Shooting with a truncated series for a linear-plus-quadratic potential in three dimensions

A particle in three dimensions has H = −∇² + V with V = r² + r (ħ²/2m = 1). E₀ is its lowest energy with angular momentum ℓ = 3. Enclose E₀ with a few terms of a Taylor series.

Writing ψ = r³Yf(r), with Y a spherical harmonic, makes f a radial function in 9 dimensions, with ∇²f = f″ + 8f′/r and weight r⁸.

Solve (H − E)Pφ = 0 by a series P = Σcₙrⁿ with c₀ = 1, and cut it off, leaving (H − E)Pφ = Rφ. If P > 0 and R ≥ 0, Barta's inequality gives E₀ ≥ E. If R ≤ 0 up to a first zero of P, then Pφ cut off there is a trial state, and E₀ ≤ E.

With E = 10 and φ = e^(−3r), n(n + 7)cₙ = (6n + 18)cₙ₋₁ − 19cₙ₋₂ + cₙ₋₃ + cₙ₋₄. So c₁ = 24/8 = 3 and c₂ = (90 − 19)/18 = 71/18. Stopping there,
  P = 71r²/18 + 3r + 1 > 0
  R = 71r⁴/18 + 125r³/18 − 1277r²/18 + 86r = r(r − 2)²(71r/18 + 373/18) + 2r(r − 1)² + r²/6 + 10r/9 ≥ 0
so E₀ ≥ 10.

With E = 13 and φ = e^(−3r), n(n + 7)cₙ = (6n + 18)cₙ₋₁ − 22cₙ₋₂ + cₙ₋₃ + cₙ₋₄. So c₁ = 24/8 = 3, c₂ = (90 − 22)/18 = 34/9, c₃ = (136 − 66 + 1)/30 = 71/30, c₄ = (497/5 − 748/9 + 3 + 1)/44 = 83/180 and c₅ = (332/15 − 781/15 + 34/9 + 3)/60 = −521/1350. Stopping there,
  P(5) = 1 + 15 + 850/9 + 1775/6 + 10375/36 − 65125/54 < 0
  −R = 521r⁷/1350 − 203r⁶/2700 − 30559r⁵/2700 + 621r⁴/25 = r⁴(r − 3)²(521r/1350 + 3349/2700) + r⁴(r − 11/3)² + r⁴(209/900 − 43r/2700) ≥ 0 up to r = 5
so E₀ ≤ 13.

So 10.0 ≤ E₀ ≤ 13.0, a gap of 27% of the height above the bottom of the well. Numerically (uncertified) E₀ ≈ 11.01. On the same scale the lower bound misses it by 9.2%, and the upper by 18%.